Casimir inequalities for the spin-(½, 3/2, 3/2) Heisenberg double sawtooth chain

Each cell n ∈ ℤ has spins aₙ, bₙ and cₙ of lengths ½, 3/2 and 3/2 (ħ = 1), and

H = Σₙ [2 (aₙ·bₙ + aₙ·cₙ + bₙ·aₙ₊₁ + cₙ·aₙ₊₁) − aₙ·aₙ₊₁].

Bound the ground-state energy per cell, e, in exact rationals by adding angular momenta.

Bounds and percentage ranges are rounded outwards (lower ends down, upper ends up), but a fraction's decimal after ≈ is rounded to the nearest. The gap and percentages come from the printed bounds.

Averaged over n, let x = ⟨aₙ·bₙ + aₙ·cₙ + bₙ·aₙ₊₁ + cₙ·aₙ₊₁⟩/4 and y = ⟨aₙ·aₙ₊₁⟩, so that e = 8x − y. A block here is two groups of spins, with one coupling inside each and one between them. The pairs in a group of total length A add up to [A(A + 1) − Σs(s + 1)]/2, and groups of lengths A ≥ B have a scalar product in [−B(A + 1), AB]. A block's lowest level, averaged over its images under the lattice's symmetries, is a linear inequality on the means, and a linear program combines these.

Single bonds give x ≥ −5/4 and y ≤ 1/4, so e ≥ −10 − 1/4 = −41/4 = −10.25.

Blocks of three spins:
- a₁·(b₁ + c₁) ≥ −½×(3 + 1), so x ≥ −1 (the last optimum had −5/4).
Then e = 8x − y ≥ −8 − 1/4 = −33/4 = −8.25. An optimal point is x = −1, y = 1/4.

Blocks of four spins:
- a₂·(b₁ + c₁ + b₂) ≥ −½×(9/2 + 1), so x ≥ −11/12 (was −1).
Then e = 8x − y ≥ −22/3 − 1/4 = −91/12 ≈ −7.5833. An optimal point is x = −11/12, y = 1/4.

Blocks of five spins:
- a₂·(b₁ + c₁ + b₂ + c₂) ≥ −½×(6 + 1), so x ≥ −7/8 (was −11/12).
Then e = 8x − y ≥ −7 − 1/4 = −29/4 = −7.25. An optimal point is x = −7/8, y = 1/4. Such blocks of six gain nothing in x and y alone.

All two-group blocks of up to six among seven consecutive spins (ordered a₁, b₁, c₁, a₂, …), with 9 unknowns, stay at −29/4.

From above, take products of blocks in which two groups at full length are coupled to their least total spin. The projection theorem gives the moments, and a bond between blocks has their product. Periods of 1, 2 and 3 cells were searched.
- Single spins, repeated every cell: point a₁ up and b₁, c₁ down. Then x = −3/4 and y = 1/4, so e ≤ −25/4 = −6.25.
- Pairs: nothing lower was found.
- Up to five spins, repeated every two cells: couple b₁ + c₁ + b₂ + c₂ (spin 6) with a₂ to total spin 11/2, pointing down, so that, for example, ⟨b₁·a₂⟩ = −7/8, ⟨bᶻ₁⟩ = −77/52 and ⟨aᶻ₂⟩ = 11/26; point a₁ up. Then x = (−4×77/104 − 4×7/8)/8 = −21/26 and y = 11/52, so e ≤ −347/52 ≈ −6.6731.

Numerically, locally translation-invariant density matrices on 7 spins certify e ≥ −7.227 (1 s for the best cluster tried), and a matrix-product state of bond dimension 32 certifies e ≤ −7.183 (1 s). The gap between the rational bounds −29/4 and −347/52 is 0.577, about 8.0% of |e| ≈ 7.183. By the numerical bounds, the rational lower bound's own error is 3 to 12% of that gap.

The matrix-product state has x = −0.8703 and y = 0.2211 (uncertified). Its excess over −29/4, which includes its own error, is the sum of each inequality's slack times its multiplier:

inequality | slack | multiplier | product
x ≥ −7/8 | 0.0047 | 8 | 0.0376
y ≤ 1/4 | 0.0289 | 1 | 0.0289

These products, from the rounded means, add up to 0.0665.